Gap of a frustration-free condensate with 3 modes

N bosons with annihilators a, b, c have the Hamiltonian H/N, where H = B₁†B₁ + B₂†B₂ + 2B₃†B₃ + B₄†B₄ + B₅†B₅ and
B₁ = a² − ac
B₂ = 2a² − bc
B₃ = 2ab − b²
B₄ = 4ac − b²
B₅ = ac − c²
Bound the least nonzero level Δ as N → ∞.

All bounds are rounded outwards (lower ones down, upper ones up). The percentage width comes from the printed bounds.

H is a sum of positive terms hᵢⱼ, one for each pair of particles. On monomials in the creation operators it acts by differentiation, and is an integer matrix. Two particles: H = [[10,0,−1,0,−2,0], [0,8,0,−8,0,0], [−2,0,18,−8,0,−2], [0,−4,−4,6,0,0], [−4,0,0,0,1,0], [0,0,−1,0,0,2]] on a²,ab,ac,b²,bc,c². So a pair term has norm at most 20.879.

Upper bounds. A condensate φ on which every B vanishes has zero energy. Move one boson to an eigenvector of the weighted sum of ∇B∇Bᵀ/|φ|². That state is an eigenstate of H/N up to an error of order 1/√N, so each nonzero eigenvalue x is at least Δ. For example, by amplitudes a:b:c,
1:2:1 has [[66,−36,6], [−36,25,−14], [6,−14,22]]/6, x(6x² − 113x + 354) = 0, so Δ ≤ 3.970.

Lower bounds. H² sums products of pair terms that coincide (≥ 0), share one particle (T) or are disjoint (R ≥ 0). If T + tR ≥ κH for n particles and some fixed t, averaging over the n-subsets of N particles gives T + tR(n − 3)/(N − 3) ≥ κH(N − 2)/(n − 2). For large N the left side is at most H², so Δ ≥ κ/(n − 2). For n = 3, κ is the least generalized eigenvalue away from the zero mode. On the class of connected states on which H acts:
a³,a²b,a²c,ab²,abc,ac²,b³,b²c,bc²,c³: H = [[30,0,−2,0,−2,0,0,0,0,0], [0,26,0,−8,−1,0,0,−4,0,0], [−6,0,46,−8,0,−4,0,0,−4,0], [0,−8,−8,22,0,0,−24,0,0,0], [−12,−2,0,0,27,0,−24,−8,−2,0], [0,0,−4,0,0,38,0,−8,0,−6], [0,0,0,−8,−4,0,18,0,0,0], [0,−4,0,0,−4,−8,0,8,0,0], [0,0,−4,0,−1,0,0,0,4,0], [0,0,0,0,0,−2,0,0,0,6]], T = [[606,4,−96,8,−92,6,48,16,12,0], [12,456,0,−272,−9,32,192,−84,0,0], [−288,0,1394,−352,12,−240,192,24,−156,18], [24,−272,−352,512,72,24,−624,32,32,0], [−552,−18,24,144,420,0,−504,−168,−22,0], [18,32,−240,24,0,810,0,−176,8,−144], [48,64,64,−208,−84,0,312,32,0,0], [48,−84,24,32,−84,−176,96,58,8,24], [36,0,−156,32,−11,8,0,8,10,0], [0,0,6,0,0,−48,0,8,0,30]], κ = −7.211
That proves nothing.

Lower bounds on Δ as n grows. Knabe's version uses only the n-particle gap ε and the pair term's norm, and the other columns are κ/(n − 2):
n | largest matrix | gap ε of H ≥ | Knabe (ε − 20.879)/(n − 2) | t = 0 | t = 1 | t = 100 | seconds
3 | 10 | 3.762 | none | fails (≈ −7.2) | fails (≈ −7.2) | fails (≈ −7.2) | 0.02
4 | 15 | 8.018 | none | fails (≈ −2.6) | fails (≈ −0.80) | 3.39 | 0.02
5 | 21 | 11.93 | none | fails (≈ −0.14) | 0.707 | 3.82 | 0.02
7 | 36 | 19.82 | none | 1.07 | 1.87 | 3.905 | 0.04
10 | 66 | 31.74 | 1.35 | 1.64 | 2.58 | 3.934 | 0.04
15 | 136 | 51.61 | 2.36 | 1.97 | 3.07 | 3.949 | 0.09
25 | 351 | 91.33 | 3.06 | 2.19 | 3.45 | 3.958 | 0.7

So 3.958 ≤ Δ ≤ 3.970, a width of 0.30% of the upper bound. A worst state (uncertified) at n = 25, t = 100 has mean composition 17:64:19%, against 17:67:17% (100% in all before rounding) for the best condensate above.